Density-matrix bounds for HNCHSH as the orbital space grows

The model geometry is planar Cs, with these bond lengths in Å: C–N 1.26; C–S 1.77; N–H1 1.02; C–H2 1.10; S–H3 1.35. Angles: S–C–N 131°, H2–C–N 119°, H1–N–C 114°, H3–S–C 97°. Dihedrals: S–C–N–H1 0°, H3–S–C–N 0°. H(M) is the Coulomb Hamiltonian of 10 electrons in the 5 highest filled orbitals of restricted Hartree–Fock/cc-pVDZ and the first M − 5 of their MP2 natural virtual orbitals, with 11 inner orbitals (10 a′, 1 a″) kept full. This finite model is defined by its integrals in double precision, and its lower bounds say nothing about the continuum.

Orbitals (Cs labels; main atomic weights; outer means beyond the valence shells):
1 (a′): σ(C–S, C–H2); C 2p 34%, N 2p 24%, S 3p 17%
2 (a′): σ(S–H3); S 3p 51%, H3 1s 19%
3 (a″): π(C–N, C–S); C 2p 41%, N 2p 35%
4 (a′): mixed; N 2p 52%, S 3p 25%
5 (a″): mixed π; S 3p 71%, N 2p 25%
6 (a″): π*(C–N); C 2p 52%, N 2p 39%
7 (a′): σ*(C–S); S 3p 31%, C 2p 28%, non-valence 16%
8 (a′): partly outer
9 (a′): outer
10 (a″), 11 (a″): outer S d

E(M) is its lowest singlet eigenvalue, in millihartree (mEh) from the Hartree–Fock determinant Φ, at −491.5769 hartree. How tight are the lower bounds at M = 6, 7, 8, 10 and 11, and does a bound for one space hold in the next?

Energy bounds are rounded outwards (lower ones down, upper ones up), and the tabulated MP2, CCSD and CCSD(T) energies towards E. The gaps and percentages that follow come from the printed numbers, and are rounded up where marked ≤.

⟨H⟩ is linear in the one- and two-electron density matrices (the moments), so its minimum under conditions that every state obeys is a lower bound, here certified in interval arithmetic. The minimizing moments are called the optimum. With annihilators a, occupations n = a†a and their total N, ⟨B†B⟩ ≥ 0 for any linear combination B of monomials aa (D), a†a† (Q) or a†a (G). For aaa (T1) or a†aa (T2), the three-electron terms cancel in ⟨B†B + BB†⟩ ≥ 0. The moments are spin-invariant, and obey the sum rules ⟨X(N − 10)⟩ = ⟨XS_z⟩ = 0 for X = 1 or a†a.

The MP2 occupations of orbitals 6 to 11 are 0.039, 0.022, 0.015, 0.010, 0.0097, 0.0085. Full CI gives the trial states Ψ, which are numerically exact.
M | determinants | totally symmetric singlet functions | distinct moments | E ≤
6 | C(6,5)² = 36 | 12 | 201 | −27.5503
7 | C(7,5)² = 441 | 104 | 353 | −47.1399
8 | C(8,5)² = 3,136 | 606 | 583 | −58.7769
10 | C(10,5)² = 63,504 | 9,772 | 1,358 | −89.68
11 | C(11,5)² = 213,444 | 30,592 | 1,957 | −103.01

Lower bounds, each with its gap over the correlation energy −E(M) and its seconds (– was not run):
M | DQ | DQG | DQG+T1 | DQG+T1+T2
6 | −27.5504 (≤ 0.00037%, 0.02) | −27.5504 (≤ 0.00037%, 0.04) | −27.5504 (≤ 0.00037%, 0.08) | −27.5504 (≤ 0.00037%, 0.4)
7 | −118.8 (152%, 0.04) | −48.998 (3.9%, 0.09) | −48.424 (2.7%, 0.2) | −47.1905 (0.11%, 1.4)
8 | −225.8 (284%, 0.1) | −66.79 (14%, 0.2) | −62.61 (6.5%, 0.5) | −58.9624 (0.32%, 4.0)
10 | −825 (820%, 0.8) | −106.49 (19%, 1.2) | −97.66 (8.9%, 3.0) | –
11 | −1058 (927%, 1.7) | −122.60 (19%, 2.7) | −113.45 (10%, 6.8) | –
At M = 6 there are only two holes, for which Q is exact.

At M = 7 (moments are uncertified), the DQG optimum violates T1, for example on orbitals 1 [σ(C–S, C–H2)], 4 [mixed], 5 [mixed π], 6 [π*(C–N)] and 7 [σ*(C–S)]. Take B₁ = a₄↑a₁↓a₁↑, B₂ = a₇↑a₆↓a₅↑ and B₃ = a₇↓a₇↑a₄↑, with {B₁†, B₂} = 0 (braces are anticommutators).
rounded mean of | Ψ | DQG
{B₁†, B₁} = n₁↑n₁↓n₄↑ + (1−n₁↑)(1−n₁↓)(1−n₄↑) = 1 − n₁↑ − n₁↓ − n₄↑ + n₁↑n₁↓ + n₁↑n₄↑ + n₁↓n₄↑ | 0.98691 | 0.98768
{B₂†, B₂} = n₅↑n₆↓n₇↑ + (1−n₅↑)(1−n₆↓)(1−n₇↑) | 0.00512 | 0.00615
{B₃†, B₃} = n₄↑n₇↑n₇↓ + (1−n₄↑)(1−n₇↑)(1−n₇↓) | 0.00284 | 0.00260
{B₁†, B₃} = [n₄↑ + (1−n₄↑)]a†₁↑a†₁↓a₇↓a₇↑ = a†₁↑a†₁↓a₇↓a₇↑ | −0.03802 | −0.04659
{B₂†, B₃} = −[n₇↑ + (1−n₇↑)]a†₅↑a†₆↓a₇↓a₄↑ = −a†₅↑a†₆↓a₇↓a₄↑ | 0.00136 | 0.00202
For B = B₁ − 6B₂ + 18B₃, the last column gives ⟨B†B + BB†⟩ = 0.98768 + 36×0.00615 + 324×0.00260 − 36×0.04659 − 216×0.00202 = −0.06208, against 0.42891 in Ψ. Alone, this 3×3 block gives E ≥ −48.993, closing 0.3% of the gap.

At M = 7, the DQG optimum violates T2, for example on orbitals 1 [σ(C–S, C–H2)], 4 [mixed] and 7 [σ*(C–S)]. Take B₁ = a†₄↓a₇↑a₁↑ and B₂ = a†₁↓a₇↑a₄↑.
rounded mean of | Ψ | DQG
{B₁†, B₁} = n₁↑(1−n₄↓)n₇↑ + (1−n₁↑)n₄↓(1−n₇↑) = n₄↓ − n₁↑n₄↓ + n₁↑n₇↑ − n₄↓n₇↑ | 0.0026 | 0.0029
{B₂†, B₂} = (1−n₁↓)n₄↑n₇↑ + n₁↓(1−n₄↑)(1−n₇↑) | 0.0021 | 0.0023
{B₁†, B₂} = −[n₇↑ + (1−n₇↑)]a†₁↑a†₁↓a₄↓a₄↑ = −a†₁↑a†₁↓a₄↓a₄↑ | −0.0020 | −0.0031
In the last column the cross term's size exceeds the Cauchy–Schwarz limit √(0.0029×0.0023) = 0.0026. For B = B₁ + B₂, ⟨B†B + BB†⟩ = 0.0029 + 0.0023 − 2×0.0031 = −0.0010, against 0.0007 in Ψ. Alone, this 2×2 block gives E ≥ −48.955, closing 2.3% of the gap.

At M = 8, the DQG optimum violates T1, for example on orbitals 2 [σ(S–H3)], 4 [mixed], 5 [mixed π] and 8 [partly outer]. Take B₁ = a₈↑a₅↑a₄↓ and B₂ = a₈↑a₅↑a₂↓.
rounded mean of | Ψ | DQG
{B₁†, B₁} = n₄↓n₅↑n₈↑ + (1−n₄↓)(1−n₅↑)(1−n₈↑) = 1 − n₄↓ − n₅↑ − n₈↑ + n₄↓n₅↑ + n₄↓n₈↑ + n₅↑n₈↑ | 0.0077 | 0.0055
{B₂†, B₂} = n₂↓n₅↑n₈↑ + (1−n₂↓)(1−n₅↑)(1−n₈↑) | 0.0012 | −0.0001
{B₁†, B₂} = [n₅↑n₈↑ − (1−n₅↑)(1−n₈↑)]a†₄↓a₂↓ = −(1 − n₅↑ − n₈↑)a†₄↓a₂↓ | 0.0014 | 0.0017
The last column's −0.0001 for B₂ is already impossible, and the cross term makes it worse. For B = B₁ − 2B₂, ⟨B†B + BB†⟩ = 0.0055 − 4×0.0001 − 4×0.0017 = −0.0017, against 0.0069 in Ψ. Alone, this 2×2 block gains next to nothing.

At M = 8, the DQG optimum violates T2, for example on orbitals 4 [mixed], 5 [mixed π], 6 [π*(C–N)] and 7 [σ*(C–S)]. Take B₁ = a†₄↓a₆↓a₄↑ and B₂ = a†₅↑a₇↑a₄↑.
rounded mean of | Ψ | DQG
{B₁†, B₁} = n₄↑(1−n₄↓)n₆↓ + (1−n₄↑)n₄↓(1−n₆↓) = n₄↓ − n₄↑n₄↓ + n₄↑n₆↓ − n₄↓n₆↓ | 0.0043 | 0.0050
{B₂†, B₂} = n₄↑(1−n₅↑)n₇↑ + (1−n₄↑)n₅↑(1−n₇↑) | 0.0015 | −0.0002
{B₁†, B₂} = −[n₄↑ + (1−n₄↑)]a†₅↑a†₆↓a₇↑a₄↓ = −a†₅↑a†₆↓a₇↑a₄↓ | −0.0012 | −0.0023
The last column's −0.0002 for B₂ is already impossible, and the cross term makes it worse. For B = B₁ + 2B₂, ⟨B†B + BB†⟩ = 0.0050 − 4×0.0002 − 4×0.0023 = −0.0050, against 0.0055 in Ψ. Alone, this 2×2 block gives E ≥ −66.76, closing 0.4% of the gap.

The best bounds enclose the fall in E at each step. The last two columns name the first trial state that lies below the smaller space's lower bound.
step | at least | at most | undercuts DQG | undercuts DQ
6 → 7 | −27.5504 − (−47.1399) = 19.5895 | −27.5503 − (−47.1905) = 19.6402 | M = 7 | M = 7
7 → 8 | −47.1905 − (−58.7769) = 11.5864 | −47.1399 − (−58.9624) = 11.8225 | M = 8 | none here
8 → 10 | −58.9624 − (−89.68) = 30.7176 | −58.7769 − (−97.66) = 38.8831 | M = 10 | none here
10 → 11 | −97.66 − (−103.01) = 5.35 | −89.68 − (−113.45) = 23.77 | none here | none here
So a bound does not carry over: the best one for M = 6, 7, 8 or 10 is provably false in the next space.

Floating-point approximations, and the side of E(M) on which the bounds put them:
M | MP2 | CCSD | CCSD(T)
6 | −16.1 above | −27.5503 undecided | −27.5503 undecided
7 | −34.2 above | −46.19 above | −46.940 above
8 | −42.2 above | −57.76 above | −58.56 above
10 | −69.2 above | −88.72 above | −89.41 above
11 | −81.3 above | −101.90 above | −102.70 above
With all 45 virtual orbitals, MP2 gives −182.9.